²⁰Ne in Elliott's model with Majorana exchange and spin–orbit coupling: Casimir bounds

²⁰Ne is modelled as two protons and two neutrons in the sd shell, a finite basis of six oscillator orbitals, outside ¹⁶O. In MeV,
H = −0.02 Q·Q − M − 0.5 Σl·s,
where Q = Σ √(16π/5) r²Y₂ is Elliott's quadrupole operator within the shell (oscillator length 1), M sums the exchange of positions over all pairs, and Σl·s is the spin–orbit coupling. Bound the ground-state energy E.

Bounds are rounded outwards (lower ones down, upper ones up). Gaps come from the printed numbers.

E is at least the sum of the terms' separate minima, which group theory bounds. Q·Q = 4C − 3L(L + 1) ≤ 4C, with the SU(3) Casimir C = λ² + μ² + λμ + 3λ + 3μ. The orbital symmetry is a Young diagram of 4 boxes, with at most four columns (for the four spin–isospin states). Its greatest C comes from giving its rows to orbitals (n_z, n_x, n_y) in an extreme order, with λ = Σ(n_z − n_x) and μ = Σ(n_x − n_y). For [4],
4·(2,0,0) = (8, 0, 0), so (λ, μ) = (8, 0) and C = 88.
M is fixed by the diagram, as pairs in a row minus pairs in a column: 6 − 0 = 6.
The five diagrams are:
diagram | quanta | (λ, μ) | C | M | −0.08 C − M
[4] | (8, 0, 0) | (8, 0) | 88 | 6 | −13.04
[3 1] | 3·(2,0,0) + (1,1,0) = (7, 1, 0) | (6, 1) | 64 | 2 | −7.12
[2 2] | 2·(2,0,0) + 2·(1,1,0) = (6, 2, 0) | (4, 2) | 46 | 0 | −3.68
[2 1 1] | 2·(2,0,0) + (1,1,0) + (1,0,1) = (6, 1, 1) | (5, 0) | 40 | −2 | −1.2
[1 1 1 1] | (2,0,0) + (1,1,0) + (1,0,1) + (0,2,0) = (4, 3, 1) | (1, 2) | 16 | −6 | 4.72

Next, l·s is 1 in d5/2, 0 in s1/2 and −3/2 in d3/2. Filling in that order with protons and with neutrons, Σl·s ≤ 2·[2·1] = 4. Together, E ≥ −13.04 − 0.5·4 = −15.04 MeV.

The density-matrix conditions DQG (⟨O†O⟩ ≥ 0 for O quadratic in the nucleon operators) and T1, T2 (⟨O†O + OO†⟩ ≥ 0 for cubic O) treat the terms together. The caps Q·Q ≤ 352, M ≤ 6 and Σl·s ≤ 4 can be added to them. Gaps to the best upper bound are shares of the quadrupole energy's cap, 7.04 MeV, and the relaxations' means are uncertified.
method | bound | gap | ⟨Q·Q⟩ | ⟨M⟩ | ⟨Σl·s⟩ | time
separate minima | ≥ −15.04 | 26% | – | – | – | –
DQG | ≥ −13.23 | 0.28% | 348.65 | 5.88 | 0.73 | 90 ms
DQG, caps | ≥ −13.23 | 0.28% | 348.65 | 5.88 | 0.73 | 90 ms
DQG, T1, T2 | ≥ −13.23 | 0.28% | 348.98 | 5.89 | 0.71 | 0.9 s
DQG, T1, T2, caps | ≥ −13.23 | 0.28% | 348.98 | 5.89 | 0.71 | 0.8 s
Hartree–Fock | ≤ −12.27 | – | 303.88 | 5.89 | 0.62 | 60 ms
diagonalization | ≤ −13.21 | – | 349.04 | 5.89 | 0.70 | 20 ms

With T1 and T2, the caps add nothing to these digits. In the best trial state, the terms fall short of their caps by 0.02·(352 − 349.04) ≈ 0.06 MeV (Q·Q), 1·(6 − 5.89) ≈ 0.11 MeV (M) and 0.5·(4 − 0.70) ≈ 1.65 MeV (Σl·s). In all, −13.23 ≤ E ≤ −13.21 MeV, with the lower bound from the row for DQG, whose own certificate isn't printed. Any other diagram raises the separate minima by at least 5.92, and E is at most 1.83 above them, so the ground state has weight at least 1 − 1.83/5.92 ≥ 0.69 in [4].